Density-matrix bounds for HSiF⁺ as the Si–F bond stretches, (7e, 6o)

The model geometry is Cs, with these bond lengths in Å: Si–F 1.57; Si–H 1.52. Angle: H–Si–F 114°. From there Si–F is set to r = 1.3, 1.57, 1.9, 2.3, 2.7 and 3.1 Å, the pieces moving rigidly. At each point H is the Coulomb Hamiltonian of 7 electrons in the 6 natural orbitals of a ²A′ CASSCF/cc-pVDZ solution, with 8 inner orbitals (7 a′, 1 a″) kept full. This finite model is defined by its integrals in double precision, and its lower bounds say nothing about the continuum.

Orbitals at 1.57 Å (Cs labels; main atomic weights; outer means beyond the valence shells):
1 (a′): F 2p
2 (a′): σ(Si–F); F 2p 79%, Si 3p 10%
3 (a″): F 2pπ
4 (a′): on Si; Si 3p 51%, Si 3s 33%
5 (a″): partly outer F p
6 (a′): partly outer

E(r) is H's lowest doublet eigenvalue, in millihartree (mEh) from −388.627 hartree. The correlation energy will mean its depth below Φ, the high-spin determinant of these orbitals with most weight in that state. How do the lower bounds hold up along this path, and what do they prove about its shape?

Energy bounds are rounded outwards (lower ones down, upper ones up). The gaps and percentages that follow come from the printed numbers.

⟨H⟩ is linear in the one- and two-electron density matrices (the moments), so its minimum under conditions that every state obeys is a lower bound, here certified in interval arithmetic. The minimizing moments are called the optimum. With annihilators a, occupations n = a†a and their total N, ⟨B†B⟩ ≥ 0 for any linear combination B of monomials aa (D), a†a† (Q) or a†a (G). For aaa (T1) or a†aa (T2), the three-electron terms cancel in ⟨B†B + BB†⟩ ≥ 0. With S_z = S = 1/2, the sum rules are ⟨X(N↑ − 4)⟩ = ⟨X(N↓ − 3)⟩ = ⟨XS₊⟩ = 0 for X = 1 or a†a.

Full CI gives the trial state Ψ (²A′), which is numerically exact, so the gaps below are the lower bounds' own slack.
r | natural occupations | weight of Φ | correlation energy | E ≤
1.3 Å | 2.00 1.99 1.98 1.00 0.02 0.01 | 0.98 | 50.6 | 54.218
1.57 Å | 2.00 1.98 1.98 1.00 0.02 0.02 | 0.98 | 60.3 | −60.664
1.9 Å | 2.00 1.98 1.96 1.00 0.04 0.02 | 0.96 | 73.5 | −19.966
2.3 Å | 1.99 1.99 1.88 1.01 0.12 0.01 | 0.90 | 93.8 | 56.900
2.7 Å | 2.00 1.99 1.94 1.00 0.06 0.01 | 0.96 | 31.6 | 67.638
3.1 Å | 2.00 1.99 1.93 1.00 0.07 0.01 | 0.96 | 30.7 | 67.289

Lower bounds, with each gap as a share of the correlation energy:
r | DQ | DQG | DQG+T1 | DQG+T1+T2
1.3 Å | −104.5 (314%) | 53.546 (1.3%) | 53.770 (0.89%) | 54.146 (0.14%)
1.57 Å | −278 (360%) | −61.773 (1.8%) | −61.373 (1.2%) | −60.803 (0.23%)
1.9 Å | −292 (370%) | −21.834 (2.5%) | −21.214 (1.7%) | −20.149 (0.25%)
2.3 Å | −220 (295%) | 53.77 (3.3%) | 55.221 (1.8%) | 56.784 (0.12%)
2.7 Å | −165 (736%) | 66.005 (5.2%) | 66.894 (2.4%) | 67.619 (0.060%)
3.1 Å | −171 (776%) | 66.543 (2.4%) | 67.044 (0.80%) | 67.286 (0.0098%)
mean seconds | 0.1 | 0.2 | 0.4 | 2.4

Next is the DQG optimum, uncertified. An eigenvalue is the least value of a condition's mean square over B with coefficients of norm 1 (– if above −10⁻⁵).
r | DQG gap | largest difference from Ψ's occupations | T1 eigenvalue | T2 eigenvalue | gap closed by T1
1.3 Å | 0.672 | 0.0006 | −0.00026 | −0.00044 | 33%
1.57 Å | 1.109 | 0.0012 | −0.00054 | −0.00084 | 36%
1.9 Å | 1.868 | 0.0028 | −0.0012 | −0.0019 | 33%
2.3 Å | 3.13 | 0.0047 | −0.0029 | −0.0049 | 46%
2.7 Å | 1.633 | 0.0062 | −0.0020 | −0.0034 | 54%
3.1 Å | 0.746 | 0.0024 | −0.0014 | −0.0024 | 67%

At 1.57 Å, Ψ has the leading weights |222100⟩ 0.978, |211111⟩ 0.0083, |220120⟩ 0.0053 (digits are occupations of that point's natural orbitals, in order). The DQG optimum violates T2, for example on orbitals 2 [σ(Si–F)], 3 [F 2pπ], 5 [partly outer F p] and 6 [partly outer]. Take B₁ = a†₆↓a₆↑a₅↑ and B₂ = a†₃↓a₆↑a₂↑ (braces are anticommutators).
rounded mean of | Ψ | DQG
{B₁†, B₁} = n₅↑n₆↑(1−n₆↓) + (1−n₅↑)(1−n₆↑)n₆↓ = n₆↓ + n₅↑n₆↑ − n₅↑n₆↓ − n₆↑n₆↓ | 0.00333 | 0.00312
{B₂†, B₂} = n₂↑(1−n₃↓)n₆↑ + (1−n₂↑)n₃↓(1−n₆↑) | 0.00037 | −0.00002
{B₁†, B₂} = [n₆↑ + (1−n₆↑)]a†₃↓a†₅↑a₆↓a₂↑ = a†₃↓a†₅↑a₆↓a₂↑ | −0.00081 | −0.00095
The last column's −0.00002 for B₂ is already impossible, and the cross term makes it worse. For B = B₁ + 3B₂, ⟨B†B + BB†⟩ = 0.00312 − 9×0.00002 − 6×0.00095 = −0.00276, against 0.00180 in Ψ. Alone, this 2×2 block gives E ≥ −61.765, closing 0.7% of the gap.

That optimum also violates T1, for example on orbitals 2 [σ(Si–F)], 3 [F 2pπ] and 5 [partly outer F p]. Take B₁ = a₅↓a₂↓a₂↑ and B₂ = a₅↓a₃↓a₃↑.
rounded mean of | Ψ | DQG
{B₁†, B₁} = n₂↑n₂↓n₅↓ + (1−n₂↑)(1−n₂↓)(1−n₅↓) = 1 − n₂↑ − n₂↓ − n₅↓ + n₂↑n₂↓ + n₂↑n₅↓ + n₂↓n₅↓ | 0.01105 | 0.01103
{B₂†, B₂} = n₃↑n₃↓n₅↓ + (1−n₃↑)(1−n₃↓)(1−n₅↓) | 0.00031 | −0.00002
{B₁†, B₂} = [n₅↓ + (1−n₅↓)]a†₂↑a†₂↓a₃↓a₃↑ = a†₂↑a†₂↓a₃↓a₃↑ | 0.00161 | 0.00155
The last column's −0.00002 for B₂ is already impossible, and the cross term makes it worse. For B = B₁ − 5B₂, ⟨B†B + BB†⟩ = 0.01103 − 25×0.00002 − 10×0.00155 = −0.00497, against 0.00270 in Ψ. Alone, this 2×2 block gives E ≥ −61.766, closing 0.6% of the gap.

At 2.3 Å, where the DQG gap is largest in mEh, Ψ has the leading weights |222100⟩ 0.901, |221110⟩ 0.048, |220120⟩ 0.018. The DQG optimum violates T1, for example on orbitals 1 [F 2pπ], 2 [F 2p] and 6 [outer F p]. For B = a₆↓a₂↓a₁↓, {B†, B} = n₁↓n₂↓n₆↓ + (1−n₁↓)(1−n₂↓)(1−n₆↓) = 1 − n₁↓ − n₂↓ − n₆↓ + n₁↓n₂↓ + n₁↓n₆↓ + n₂↓n₆↓ has the mean 0.0001 in Ψ, but −0.0012 in that optimum. Alone, this inequality gives E ≥ 53.82, closing 1.6% of the gap.

That optimum also violates T2, for example on orbitals 1 [F 2pπ], 3 [σ(Si–F)], 5 [σ*(Si–F)] and 6 [outer F p]. Take B₁ = a†₆↓a₆↑a₅↑ and B₂ = a†₃↓a₆↑a₁↑.
rounded mean of | Ψ | DQG
{B₁†, B₁} = n₅↑n₆↑(1−n₆↓) + (1−n₅↑)(1−n₆↑)n₆↓ = n₆↓ + n₅↑n₆↑ − n₅↑n₆↓ − n₆↑n₆↓ | 0.0023 | 0.0004
{B₂†, B₂} = n₁↑(1−n₃↓)n₆↑ + (1−n₁↑)n₃↓(1−n₆↑) | 0.0003 | 0.0001
{B₁†, B₂} = [n₆↑ + (1−n₆↑)]a†₃↓a†₅↑a₆↓a₁↑ = a†₃↓a†₅↑a₆↓a₁↑ | −0.0007 | −0.0014
In the last column the cross term's size exceeds the Cauchy–Schwarz limit √(0.0004×0.0001) = 0.0002. For B = B₁ + B₂, ⟨B†B + BB†⟩ = 0.0004 + 0.0001 − 2×0.0014 = −0.0023, against 0.0012 in Ψ. Alone, this 2×2 block gives E ≥ 53.81, closing 1.3% of the gap.

At 3.1 Å, Ψ has the leading weights |222100⟩ 0.962, |220120⟩ 0.034, |202102⟩ 0.0031. The DQG optimum violates T1, for example on orbitals 2 [F 2pπ], 4 [F 2p] and 6 [outer F p]. Take B₁ = a₆↓a₆↑a₄↓ and B₂ = a₄↓a₂↓a₂↑.
rounded mean of | Ψ | DQG
{B₁†, B₁} = n₄↓n₆↑n₆↓ + (1−n₄↓)(1−n₆↑)(1−n₆↓) = 1 − n₄↓ − n₆↑ − n₆↓ + n₄↓n₆↑ + n₄↓n₆↓ + n₆↑n₆↓ | 0.9962 | 0.9969
{B₂†, B₂} = n₂↑n₂↓n₄↓ + (1−n₂↑)(1−n₂↓)(1−n₄↓) | 0.0033 | 0.0019
{B₁†, B₂} = [n₄↓ + (1−n₄↓)]a†₆↑a†₆↓a₂↓a₂↑ = a†₆↑a†₆↓a₂↓a₂↑ | −0.0562 | −0.0568
In the last column the cross term's size exceeds the Cauchy–Schwarz limit √(0.9969×0.0019) = 0.0435. For B = B₁ + 13B₂, ⟨B†B + BB†⟩ = 0.9969 + 169×0.0019 − 26×0.0568 = −0.1588, against 0.0927 in Ψ. Alone, this 2×2 block, the better of two tried, gives E ≥ 66.578, closing 4.7% of the gap.

One point's lower bound and another's upper bound enclose E(3.1 Å) − E(1.57 Å), which the trial energies put at 127.953.
conditions | at least | at most | width over that
DQG | 66.543 − (−60.664) = 127.207 | 67.289 − (−61.773) = 129.062 | 1.4%
DQG+T1 | 67.044 − (−60.664) = 127.708 | 67.289 − (−61.373) = 128.662 | 0.75%
DQG+T1+T2 | 67.286 − (−60.664) = 127.95 | 67.289 − (−60.803) = 128.092 | 0.11%
DQG proves that 1.57 Å is the lowest of these points in this orbital space, whereas DQ cannot rule out 1.3 Å, 1.9 Å, 2.3 Å, 2.7 Å or 3.1 Å.